The hyperfine ground state of a colour centre with 15 nuclei

A spin 1, S₁, has H = Σ A S₁·I (model values, MHz) with 1 × ¹⁵N (I = 1/2, A = 50), 2 × ¹³C (I = 1/2, A = 20), 6 × ¹³C (I = 1/2, A = 12), 3 × ¹³C (I = 1/2, A = 10) and 3 × ¹³C (I = 1/2, A = 6). Bound the lowest energy E₀.

Bounds are rounded outwards (lower ones down, upper ones up), term by term in the sums for δ. Errors come from the printed bounds.

E₀ is at least the sum of the minima of H's parts, and for spins a ≤ b a dot product lies between −a(b+1) and ab. Nucleus by nucleus, E₀ ≥ −50×(1/2)×(1 + 1) − 2×20×(1/2)×(1 + 1) − 6×12×(1/2)×(1 + 1) − 3×10×(1/2)×(1 + 1) − 3×6×(1/2)×(1 + 1) = −210.

Call the groups' total spins S₂ to S₆. A star of bonds has no sign problem, so by Perron–Frobenius the ground state has each at its largest size, K = 1/2 for S₂, 2×1/2 = 1 for S₃, 6×1/2 = 3 for S₄, 3×1/2 = 3/2 for S₅ and 3×1/2 = 3/2 for S₆. Lieb–Mattis gives its total spin, S = |1/2 + 1 + 3 + 3/2 + 3/2 − 1| = 13/2. The collinear state gives E₀ ≤ −1×(50×1/2 + 20×1 + 12×3 + 10×3/2 + 6×3/2) = −105, and group by group E₀ ≥ −50×(1/2)×(1 + 1) − 20×1×(1 + 1) − 12×1×(3 + 1) − 10×1×(3/2 + 1) − 6×1×(3/2 + 1) = −178.

Slice the couplings into nested layers, each with one coupling to a sum of spins S(…):
  30 S₁·S₂ ≥ −30×(1/2)×(1 + 1) = −30
  8 S₁·S(2,3) ≥ −8×1×(3/2 + 1) = −20
  2 S₁·S(2,3,4) ≥ −2×1×(9/2 + 1) = −11
  4 S₁·S(2,3,4,5) ≥ −4×1×(6 + 1) = −28
  6 S₁·S(2…6) ≥ −6×1×(15/2 + 1) = −51
So E₀ ≥ −140.

Split S₁ into 2 spins 1/2, and minimize each alone. For spin 1/2 and A > 0 the ground state has every group up and the central spin down, mixed with single flip-flops. Its energy is −ΣAK/2 − δ, where the secular equation reads δ = Σ A²K/(2ΣAK + 2δ − A). Here 2ΣAK = 210 and A²K = 50²×1/2 = 1250, 20²×1 = 400, 12²×3 = 432, 10²×3/2 = 150, 6²×3/2 = 54. The right side falls with δ, so upper and lower bounds alternate, starting from half the largest A:
  δ ≤ 25 gives δ ≥ 1250/210 + 400/240 + 432/248 + 150/250 + 54/254 ≥ 5.95 + 1.66 + 1.74 + 0.6 + 0.21 = 10.16
  δ ≥ 10.16 gives δ ≤ 1250/180.32 + 400/210.32 + 432/218.32 + 150/220.32 + 54/224.32 ≤ 6.94 + 1.91 + 1.98 + 0.69 + 0.25 = 11.77
  δ ≤ 11.77 gives δ ≥ 1250/183.54 + 400/213.54 + 432/221.54 + 150/223.54 + 54/227.54 ≥ 6.81 + 1.873 + 1.949 + 0.671 + 0.237 = 11.54
  δ ≥ 11.54 gives δ ≤ 1250/183.08 + 400/213.08 + 432/221.08 + 150/223.08 + 54/227.08 ≤ 6.828 + 1.878 + 1.955 + 0.673 + 0.238 = 11.572
So E₀ ≥ −2×(210/4 + 11.572) = −128.144.

From above, couple spins of sizes a and b to c (a ⊗ b → c), step by step. In a coupled state Sᵢ acts as gᵢS(X) (projection theorem), with g = 1 at first. Joining X to Y adds the energy G times the product S(X)·S(Y), where G = Σ A gᵢgⱼ over the bonds between them:
  Align S(2,3,4,5) to 6: g = 1/12 for spin 1/2, 1/6 for spin 1, 1/4 for spin 3/2 and 1/2 for spin 3.
  S₁ with S(2,3,4,5), 1 ⊗ 6 → 5: product (30 − 2 − 42)/2 = −7, G = 50×(1/12) + 20×(1/6) + 12×(1/2) + 10×(1/4) = 16, energy −112; g scales by (2 − 7)/30 = −1/6 and 7/6.
  S(1…5) with S₆, 5 ⊗ 3/2 → 13/2: product (48.75 − 30 − 3.75)/2 = 7.5, G = 6×(−1/6) = −1, energy −7.5.
So E₀ ≤ −112 − 7.5 = −119.5, with S = 13/2.

Diagonalizing 20 states certifies −126.14 ≤ E₀ ≤ −126.13 MHz. Measured from the upper end, and relative to the 21.13 that it gains below the collinear state, the errors are 397% for nuclei, 245% for groups, 66% for layers, 9.5% for δ and 31% for the coupled state. At total Sᶻ = 13/2, ⟨Sᶻ⟩ ≈ −0.805 for S₁, 0.406 for S₂, 0.961 for S₃, 2.958 for S₄, 1.485 for S₅ and 1.495 for S₆.